A moment bootstrap for the ionic t–V model on the Lieb lattice at n = 1/2

Spinless fermions move on an infinite two-dimensional lattice with sites A, B and C in each cell. Each cell's bonds, with the far end's cell offset in brackets, are A–B, A–C, B–A(1,0), C–A(0,1). Coordination numbers are 4 for A, and 2 for B and C.

  H = Σ_bonds [−t T_ij + V q_i q_j] + Σ_sites ε q_i,

with T_ij = c†_i c_j + h.c. and q_i = n_i − ½. Here t = 1 and V = −0.5; ε = −0.5 on A; ε = 0.5 on B and C. There are n = 1/2 fermions per site, or 3/2 per cell, and e is the ground-state energy per site. Which families of operators raise the lower bound on e most?

Bounds on e are rounded outwards (lower ones down, upper ones up). Gaps and percentages come from the rounded bounds.

For any operators O_a, the matrix ⟨O_a† O_b⟩ is positive semidefinite. The expectation values (moments) of a ground state averaged over the symmetries of H obey this. So the least energy of all symmetric moments that do, and that have the given density, is a lower bound, which a sum of squares certifies. Sites are named by position, so B10 is site B of cell (1,0). The equations of motion
  [c(A11), H] = −[c(B01) + c(C10) + c(B11) + c(C11)] − 0.5 c(A11) − 0.5 [q(B01) + q(C10) + q(B11) + q(C11)] c(A11),
  [c(B00), H] = −[c(A00) + c(A10)] + 0.5 c(B00) − 0.5 [q(A00) + q(A10)] c(B00)
suggest which O to try.

Positive density matrices on single bonds, kept throughout, give e ≥ −1.16667. At that optimum the amplitudes g = ⟨c†_i c_j⟩ around site A have Σg² = 4 × 0.500² ≈ 1.000, above Pauli's limit ⟨n⟩(1 − ⟨n⟩) = 0.500 × 0.500 ≈ 0.250. Operators are taken from windows: those of radius 0 to 6, counted in bonds, around the site A00 hold 1, 5, 9, 21, 29, 49 and 61 sites. Taking as O every c_i and c†_i in the largest window gives −0.66352. With windows of radius 0, 1, 2, 3, 5 and 6 this bound is −1.16667, −0.68248, −0.68248, −0.66617, −0.66387 and −0.66352.

Upper bounds come from trial states. Uncorrelated sites, filled at random so as to minimize just the on-site terms, have energy −1/12. A Hartree–Fock state with about equal densities on equivalent sites gives e ≤ −0.62153. Separate strips holding 15/16 of the bonds, in matrix-product states of bond dimension 50, give e ≤ −0.60370. Large domains of trial states with densities 1/3 and 2/3 give e ≤ −0.62614. A gap is the distance from a lower bound to −0.62614, relative to the energy −1/12 + 0.62614 ≈ 0.54281 gained over the uncorrelated sites.

Each round now tries every remaining family and keeps the best. One-site operators fill the window of radius 6, and the others that of radius 5, which has 52 bonds. Here a pair i, j is a bond; l is two bonds from i. Adjoints are included. The 7-site ρ is the density matrix of the sites B00 B01 A10 B10 C10 A11 B11. A ground state also has ⟨[H, O]⟩ = 0, which is tried for number-conserving O of low degree whose equation needs no new moments. Trials above a size limit were skipped. Each entry is the rise of the rounded lower bound, in percent of the distance 0.03738 from −0.66352 to the upper bound, and 0 stands for anything under 0.05.
family | new moments at first | round 1 | round 2 | round 3 | round 4
{n_i, c†_i c_j} | 273 | 0.3 | 3.5 | 1.3 | kept
c_i c_j | 62 | 0 | 0 | 0 | 0
q_i c_j | 389 | 78.1 | kept | kept | kept
q_i q_j | 62 | 0 | 0 | 0 | 0.1
c†_i c_l | 392 | 0 | 0 | 0 | not tried
q_i c_l | 1041 | 0 | not tried | not tried | not tried
7-site ρ | 497 | 16.6 | 4.2 | kept | kept
⟨[H, O]⟩ = 0 | 0 | no equations | 0 | 0 | 1.1
Once q_i c_j is in, the gain from {n_i, c†_i c_j} grows from 0.3% to 3.5%. Once {n_i, c†_i c_j} is in, the gain from ⟨[H, O]⟩ = 0 grows from 0% to 1.1%. Most of what 7-site ρ offered in round 1 is also supplied by q_i c_j.

In the ladder each row adds to those above it. The last columns are some uncertified means at one optimum. Sums and limits use their unrounded values.
added | moments | largest matrix | seconds for this solve alone | lower bound | gap | q_i on A | q_i on B and C | T_ij | q_i q_j | Σg² | Pauli's limit
bonds only | 4 | 2 | <0.1 | −1.16667 | 99.6% | 0.000 | 0.000 | 1.000 | −0.250 | 1.000 | 0.250
c_i | 67 | 61 | <0.1 | −0.66352 | 6.9% | 0.101 | −0.051 | 0.471 | 0.003 | 0.222 | 0.240
q_i c_j | 456 | 165 | 2 | −0.63433 | 1.5% | 0.114 | −0.057 | 0.460 | −0.026 | 0.212 | 0.237
7-site ρ | 923 | 165 | 3 | −0.63275 | 1.2% | 0.115 | −0.057 | 0.461 | −0.031 | 0.213 | 0.237
{n_i, c†_i c_j} | 1174 | 166 | 5 | −0.63227 | 1.1% | 0.116 | −0.058 | 0.461 | −0.032 | 0.213 | 0.237
⟨[H, O]⟩ = 0 | 1174 | 166 | 4 | −0.63186 | 1.1% | 0.115 | −0.058 | 0.462 | −0.033 | 0.213 | 0.237

From the bound −0.63186 after round 4, leaving out c_i costs 0.06132; q_i c_j costs 0.01607; {n_i, c†_i c_j} costs 0.00088; 7-site ρ costs 0.00064; ⟨[H, O]⟩ = 0 costs 0.00041.

The gap 0.00572 of the best bound splits among the terms of H by the difference of their uncertified means:
term | coefficient per site | mean in the bound | in the best trial state | part of the gap
q_i on A | −1/6 | 0.11502 | 0.11899 | −0.00066
q_i on B and C | 1/3 | −0.05751 | −0.05949 | −0.00066
T_ij | −4/3 | 0.46180 | 0.46425 | −0.00327
q_i q_j | −2/3 | −0.03332 | −0.04877 | 0.01030
These approximate parts add up to 0.00571.

Result: −0.63186 ≤ e ≤ −0.62614, a gap of 1.1%.